Extinction rate of two strains with mutation

Each site of an infinite chain is empty (0) or holds a particle (of strain A or B). Strings of adjacent sites change as follows:
A → 0 at rate 1
B → 0 at rate 1
A → B at rate 1
B → A at rate 0.25
A0 → AA and 0A → AA at rate 1 each
B0 → BB and 0B → BB at rate 0.25 each
AB → AA and BA → AA at rate 0.25 each
Bound the gap α above the empty state: the supremum of the rates at which the mean particle number decays exponentially from every finite start.

Bounds are rounded outwards (lower ones down, upper ones up). The percentage width comes from the printed bounds.

Let [w] count the occurrences of a pattern w, with * for any site, and let a prime denote the expected rate of change. Empty sites can be eliminated, as in [A0] = [A] − [AA] − [AB]. Then
[A]′ = 0.25[B] − 2[AA] − 0.75[AB] − 0.75[BA]
[B]′ = [A] − 0.75[B] − 0.5[AB] − 0.5[BA] − 0.5[BB]
[AA]′ = 2[A] − 6[AA] − 0.5[AB] − 0.5[BA] + 2[A*A] − 2[AAA] − 1.5[ABA]
[AB]′ = [AA] − 3.5[AB] + 0.25[BB] + 1.25[A*B] − 1.25[AAB] − 0.25[ABA] − [ABB]
[BA]′ = [AA] − 3.5[BA] + 0.25[BB] − 0.25[ABA] + 1.25[B*A] − 1.25[BAA] − [BBA]
[BB]′ = 0.5[B] + 0.75[AB] + 0.75[BA] − 3[BB] − 0.25[ABB] + 0.5[B*B] − 0.5[BAB] − 0.25[BBA] − 0.5[BBB]

Lower bounds. These equations need not close. It is enough to find a combination F, at least a multiple of the particle number, with F′ ≤ −γF in every finite configuration; then α ≥ γ.
- F = 4[A] + [B] has F′ = [A] + 0.25[B] − 8[AA] − 3.5[AB] − 3.5[BA] − 0.5[BB]. On the configurations A, B, AA, AB, BA, BB, −F′/F is −0.25, −0.25, 0.75, 0.45, 0.45, 0. In general −F′ + 0.25F = 8[AA] + 3.5[AB] + 3.5[BA] + 0.5[BB] ≥ 0, which does not show decay.
- F = 100[A] + 51[B] − 46[AA] − 29[AB] − 29[BA] − 15[BB] = 54[A] + 36[B] + 29[0A] + 15[0B] + 17[A0] + 3[AB] has F′ = −41[A] − 20.75[B] + 18[AA] + 12.75[AB] + 12.75[BA] + 5[BB] − 92[A*A] − 36.25[A*B] + 92[AAA] + 36.25[AAB] + 83.5[ABA] + 32.75[ABB] − 36.25[B*A] − 7.5[B*B] + 36.25[BAA] + 7.5[BAB] + 32.75[BBA] + 7.5[BBB]. On the configurations A, B, AA, AB, BA, BB, −F′/F is 0.41, 0.41, 0.42, 0.40, 0.40, 0.42. In general −F′ − 0.39F = 0.84[A] + 0.58[0A] + 0.58[A0] + 1.1[AA] + 1.71[BB] + 0.86[0B0] + 0.86[0BB] + 92[A0A] + 36.25[A0B] + 7.64[ABA] + 3.5[ABB] + 36.25[B0A] + 7.5[B0B] + 2.64[BBA] ≥ 0, so α ≥ 0.39.

Upper bounds. Ending the process once its particles span more than 2 sites only speeds the decay. The shapes A, B, AA, AB, BA, BB then have the generator G = [[−4,1,2,0,0,0], [0.25,−1.75,0,0,0,0.5], [2,0,−6,1,1,0], [1,1,0.5,−4.75,0,1], [1,1,0.5,0,−4.75,1], [0,2,0,0.25,0.25,−3]]. The vector f = (20, 27, 17, 23, 23, 32) has −Gf = (19, 26.25, 16, 21.75, 21.75, 30.5) ≤ 0.973f, so α ≤ 0.973. Widths 1, 2, 3, 5, 7 with f optimized give 1.65, 0.965, 0.727, 0.541, 0.481 (the last in 2 s).

An F with F′ ≥ −γF likewise gives α ≤ γ. Linear programs over the patterns up to each length, verified in integers, give:
length | α ≥ | α ≤ | seconds
1 | fails (≈ −0.25) | 1.00 | 0.2
2 | 0.411 | 0.637 | 0.2
3 | 0.441 | 0.539 | 0.3
4 | 0.447 | 0.497 | 0.9
5 | 0.448 | 0.475 | 9.8

So 0.448 ≤ α ≤ 0.475, a width of 5.7% of the upper bound. Of the lengths tried, 2 is the first to prove exponential extinction.